Boundary terms in a cluster bound for the Hubbard model on a chain with triangles, four-rings, pentagons and four sites per cell at n = 1

Spin-½ electrons move on an infinite one-dimensional lattice with sites A, B, C and D in each cell. Each cell's bonds, with the far end's cell offset in brackets, are of five types:
  α: A–B
  β: A–C, A–D
  γ: C–D
  δ: A–C(1), D–A(1)
  ζ: B–B(1)
Coordination numbers are 5 for A, and 3 for B, C and D.

  H = −Σ_bonds t T_ij + Σ_sites U d_i,

with T_ij = Σ_σ (c†_iσ c_jσ + h.c.), n_i = n_i↑ + n_i↓ and d_i = n_i↑ n_i↓. Here t = 1 and U = 4. There is n = 1 electron per site, and e is the ground-state energy per site.

Take the cluster A0 B0 C0 D0 A1 B1, with sites numbered 1 to 6 in that order. Sites are named by position, so B1 is site B of cell 1. Which equalities between the means of equivalent operators raise its lower bound on e most, starting from equal weights?

Bounds are rounded outwards (lower ones down, upper ones up). Gaps and percentages come from the printed numbers.

Averaging a ground state over the lattice's symmetries keeps its energy and gives equivalent terms equal means. The equivalent sites are C ~ D. So if a cluster operator h has the same total coefficient, for each type of term, as one cell of H − μ Σ n_i, then 4e − 4μ = ⟨h⟩, which is at least the lowest level λ of h over all sectors of particle number and Sᶻ. Each bound has its own best μ, and a cluster's means refer to a mixture of the lowest states of h with the right density. The cluster has the bonds α 12 56, β 13 14, γ 34, δ 45, ζ 26. Equal weights give
  h = −0.5(T_12 + T_56) − (T_13 + T_14 + T_26 + T_34) − 2 T_45 + 2(d_1 + d_2 + d_5 + d_6) + 4(d_3 + d_4) − μ[0.5(n_1 + n_2 + n_5 + n_6) + (n_3 + n_4)],
and e ≥ −1.4287 at μ ≈ 2.44. The largest sector has 400 states. Some of the means that should agree are (uncertified)
  d_1 0.093, d_5 0.222;
  d_3 0.108, d_4 0.190;
  T_12 0.499, T_56 0.411;
  T_13 1.503, T_14 0.476;
  n_1 0.901, n_5 1.079;
  n_3 0.977, n_4 1.023.

Upper bounds come from trial states. Uncorrelated sites, filled at random so as to minimize just the on-site terms, have energy 0. A Hartree–Fock state in a doubled cell (local spins up to 0.31, hardly any net spin, densities that differ by up to 0.06 on equivalent sites) gives e ≤ −0.6586. Matrix-product states of bond dimension 16, 40 and 100 give e ≤ −0.7021, −0.7780 and −0.8073. A gap is the distance from a lower bound to −0.8073, relative to the energy 0.8073 gained over the uncorrelated sites.

If operators F and G are equivalent in the lattice, a multiple of F − G may be added to h, and the best one forces ⟨F⟩ = ⟨G⟩. We write S_i for the spin at i, X_ij = Σ_σ (c†_iσ c_jσ + h.c.) n_i,−σ and Y_ij = Σ_σ (c†_iσ c_jσ + h.c.)(n_i,−σ − n_j,−σ)². For the five types of operator whose means disagree most, among simple ones on up to three orbitals, imposing just the most violated relation gives
  n_4 T_13 − n_3 T_14, with mean 1.182: e ≥ −1.3515;
  Y_13 − Y_14, with mean 1.091: e ≥ −1.3304;
  T_13 − T_14, with mean 1.027: e ≥ −1.3470;
  n_2 T_13 − n_2 T_14, with mean 1.009: e ≥ −1.3622;
  X_13 − X_14, with mean 0.484: e ≥ −1.3846.
Each step below makes such trials and keeps the best, reoptimizing all coefficients. An arrow is a translation, and ~ another symmetry.
step | F | G | their sites | ⟨F⟩, ⟨G⟩ before | both after | lower bound | its rise as a share of the starting gap
1 | Y_13 | Y_14 | A0 C0 ~ A0 D0 | 1.360, 0.269 | 0.704 | −1.3304 | 16%
2 | S_1·S_4 | S_1·S_3 | A0 D0 ~ A0 C0 | −0.143, −0.450 | −0.164 | −1.3029 | 4.4%
3 | d_5 T_26 | d_1 T_26 | A1 B0 B1 ~ A0 B0 B1 | 0.341, 0.137 | 0.243 | −1.2892 | 2.2%
4 | T_23 | T_24 | B0 C0 ~ B0 D0 | 0.003, −0.225 | −0.134 | −1.2845 | 0.8%
5 | T_12 | T_56 | A0 B0 → A1 B1 | 0.577, 0.297 | 0.385 | −1.2793 | 0.8%
6 | n_3 d_4 | n_4 d_3 | C0 D0 ~ D0 C0 | 0.162, 0.054 | 0.109 | −1.2508 | 4.6%
7 | n_3 | n_4 | C0 ~ D0 | 1.056, 0.918 | 0.970 | −1.2410 | 1.6%
8 | d_4 T_13 | d_3 T_14 | D0 A0 C0 ~ C0 A0 D0 | 0.098, 0.028 | 0.069 | −1.2345 | 1.0%
9 | X_15 | X_51 | A0 A1 ~ A1 A0 | −0.023, −0.110 | −0.088 | −1.2288 | 0.9%
10 | X_43 | X_34 | D0 C0 ~ C0 D0 | 0.336, 0.273 | 0.298 | −1.2255 | 0.5%
11 | X_13 | X_14 | A0 C0 ~ A0 D0 | 0.565, 0.456 | 0.501 | −1.2226 | 0.5%
12 | n_2 n_5 n_6 | n_1 n_2 n_6 | B0 A1 B1 ~ A0 B0 B1 | 0.794, 0.736 | 0.767 | −1.2211 | 0.2%

Steps 1, 2, 3, 4, 6, 8, 9, 10, 11 and 12 bring in operators that h did not contain. Rounded to three decimals, the final certificate, at μ = 1.961, adds to h
  0.389(Y_13 − Y_14) − 0.143(S_1·S_4 − S_1·S_3) + 0.233(d_5 T_26 − d_1 T_26) + 0.156(T_23 − T_24) + 0.121(T_12 − T_56) + 2.489(n_3 d_4 − n_4 d_3) + 1.001(n_3 − n_4) + 0.828(d_4 T_13 − d_3 T_14) + 0.583(X_15 − X_51) + 0.479(X_43 − X_34) + 0.209(X_13 − X_14) + 0.202(n_2 n_5 n_6 − n_1 n_2 n_6).
With 0, 1, 2, … electrons the lowest levels are about 0.00, −4.78, −8.49, −10.45, −11.89, −12.728, −12.729, −12.728, −12.39, −10.90, −8.91, −5.28, 0.31. The proved minimum gives e ≥ [−12.7289 + 1.961 × 4]/4 ≥ −1.2213. A separate certificate, not shown, has less rounded coefficients, and its own minimum over all particle numbers gives −1.2211.

Optimizing the weights of H's terms imposes 8 relations and gives −1.2355. Whole families, with P_ij = c†_i↑ c†_i↓ c_j↓ c_j↑ + h.c., S_ij = ½ c†_i σ c_j + h.c. (σ being the Pauli matrices) and R_kij = c†_k↑ c†_k↓ (c_i↓ c_j↑ + c_j↓ c_i↑) + h.c., add to that:
family | more relations | lower bound | share of that gap closed
+ X_ij | 11 | −1.2195 | 3.7%
+ S_k·S_ij | 11 | −1.2254 | 2.4%
+ Y_ij | 4 | −1.2294 | 1.4%
+ n_k T_ij | 11 | −1.2297 | 1.4%
+ T_ij | 2 | −1.2304 | 1.2%
+ R_kij | 11 | −1.2310 | 1.1%
+ n_k S_i·S_j | 11 | −1.2311 | 1.0%
+ d_k S_i·S_j | 11 | −1.2320 | 0.8%
+ d_k T_ij | 11 | −1.2325 | 0.7%
+ n_i n_j | 4 | −1.2332 | 0.5%
+ n_i d_j | 11 | −1.2336 | 0.4%
+ S_i·S_j | 4 | −1.2337 | 0.4%
+ n_k n_i n_j | 3 | −1.2341 | 0.3%
+ P_ij | 4 | −1.2347 | 0.2%
+ the families on up to two orbitals together | 44 | −1.2119 | 5.5%
+ the families on up to three orbitals together | 113 | −1.2066 | 6.7%
The first eight families' largest mismatches at the optimized weights are X_23 0.040 against X_24 −0.118; S_4·S_12 0.067 against S_3·S_12 −0.019; Y_23 0.006 against Y_24 −0.123; n_1 T_23 −0.091 against n_1 T_24 −0.346; T_23 0.009 against T_24 −0.239; R_312 0.005 against R_412 −0.040; n_1 S_2·S_3 0.026 against n_1 S_2·S_4 −0.026; d_1 S_2·S_3 0.001 against d_1 S_2·S_4 −0.010.
The family d_i d_j, with four relations, gains next to nothing alone and has no row. The last row took 16 s from a warm start, and the twelve chosen relations reach 93% of its gain over their starting point.

The gap 0.3993 of the best bound splits among the terms of H by the difference of their uncertified means:
term | coefficient per site | mean in the bound | in the best trial state | part of the gap
d_i on A | 1 | 0.1678 | 0.1975 | 0.0297
d_i on B | 1 | 0.1595 | 0.1650 | 0.0055
d_i on C and D | 2 | 0.1498 | 0.1092 | −0.0812
T_ij on α bonds | −0.25 | 0.4359 | 1.0599 | −0.1560
T_ij on β bonds | −0.5 | 0.9646 | 0.5661 | 0.1993
T_ij on γ bonds | −0.25 | 0.5156 | 1.2546 | −0.1848
T_ij on δ bonds | −0.5 | 1.3857 | 0.6600 | 0.3629
T_ij on ζ bonds | −0.25 | 1.6817 | 0.7863 | 0.2239

Result: −1.2066 ≤ e ≤ −0.8073, a gap of 49%. The lower bound comes from adding the families on up to three orbitals together, by a separate certificate that is not shown. The best mean-field energy found, −0.6586, is too high by 0.1487 to 0.5480.